Quantum Max Cut on a graph with 6 vertices and 9 edges, with weights

On 6 qubits, hᵢⱼ = (1 − SWAPᵢⱼ)/2 projects on a singlet. Bound the top eigenvalue λ of Σ w hᵢⱼ over the 9 edges:
w = 3 on 4–6, 5–6
w = 2 on 1–3, 2–6, 4–5
w = 1 on 1–2, 2–3, 3–4, 3–5

Bounds are rounded outwards (lower ones down, upper ones up). Percentages come from the printed bounds, and the share of λ that the matching achieves is rounded down.

Any state's score bounds λ from below. A maximum cut, {1,2,4,5} | {3,6}, misses 1–2, 4–5, and scores 13/2 as a product state. Singlets on the matching 1–3, 2–6, 4–5 leave 1/4 on the other edges, and score 6 + 10/4 = 8.5.

From above, a star of d edges has Σh ≤ (d+1)/2, so the positive parts of 2⟨h⟩ − 1 form a fractional matching. Its dual, yᵢ + yⱼ ≥ w with y = 2 on {6} and 1 on {1,3,4,5} (0 elsewhere), gives λ ≤ (16 + 6)/2 = 11.

Squares of Hermitian operators are nonnegative, and expand by h² = h and {hᵢⱼ, hᵢₖ} = (hᵢⱼ + hᵢₖ − hⱼₖ)/2.
  (2 − (h₁₃ + h₃₄ + h₃₅))² = 4 − 2(h₁₃ + h₃₄ + h₃₅) − 0.5(h₁₄ + h₁₅ + h₄₅), weight 132
  (8 − 5h₂₆ − 4(h₄₆ + h₅₆))² = 64 − 35h₂₆ − 30(h₄₆ + h₅₆) − 10(h₂₄ + h₂₅) − 8h₄₅, weight 15
  (3 − 2(h₁₂ + h₁₃ + h₂₃))² = 9 − 6(h₁₂ + h₁₃ + h₂₃), weight 44
  (3 − 2(h₄₅ + h₄₆ + h₅₆))² = 9 − 6(h₄₅ + h₄₆ + h₅₆), weight 57
The weighted sum is ≥ 0, with constant 132×4 + 15×64 + 44×9 + 57×9 = 2397. Dropping non-edges, each coefficient of −h should reach 264w:
  1–2: 44×6 = 264
  1–3: 132×2 + 44×6 = 528
  2–3: 44×6 = 264
  2–6: 15×35 = 525, short by 3
  3–4, 3–5: 132×2 = 264
  4–5: 132×0.5 + 15×8 + 57×6 = 528
  4–6, 5–6: 15×30 + 57×6 = 792
Since h ≤ 1, λ ≤ (2397 + 3)/264 < 9.0910.

Diagonalization certifies 8.62123 ≤ λ ≤ 8.62124. Measured from the lower end, the stars are 28% off and these squares 5.4%. At level k of a hierarchy, a semidefinite program finds the best sum of squares of degree-k polynomials in Paulis or swaps:
  Pauli level 1 (11 moments): λ ≤ 11.5020, 33% off
  swap level 1 (38 moments): λ ≤ 8.7431, 1.4% off
  Pauli level 2 (38 moments): λ ≤ 8.6347, 0.16% off
  swap level 2 (47 moments, 0.1 s): λ ≤ 8.62124, <0.001% off

Uncertified ⟨h⟩ at swap level 1 (in brackets, the top eigenstate), for one edge of each symmetry class: 0.34 (0.07) on 1–2, 0.81 (0.87) on 1–3, 0.31 (0.46) on 2–3, 0.69 (0.58) on 2–6, 0.51 (0.48) on 3–4, 0.28 (0.00) on 4–5, 0.59 (0.70) on 4–6.

Total spin 3 scores 0. For each lower total spin S, the top eigenvalue, and its bound from swap level 1 with ⟨hS²⟩ = S(S+1)⟨h⟩ imposed:
  S = 2, irrep [5,1], dimension 6 − 1 = 5: x/2 ≈ 5.623, where x⁴ − 24x³ + 193x² − 614x + 636 = 0; bound 5.623
  S = 1, irrep [4,2], dimension 15 − 6 = 9: x/2 ≈ 8.621, where x⁴ − 44x³ + 673x² − 4130x + 8292 = 0; bound 8.623
  S = 0, irrep [3,3], dimension 20 − 15 = 5: 8.5; bound 8.501
Only S = 1 has a bound reaching λ.

By the printed squares alone, the matching achieves 8.5/9.0910 ≥ 93.4% of λ.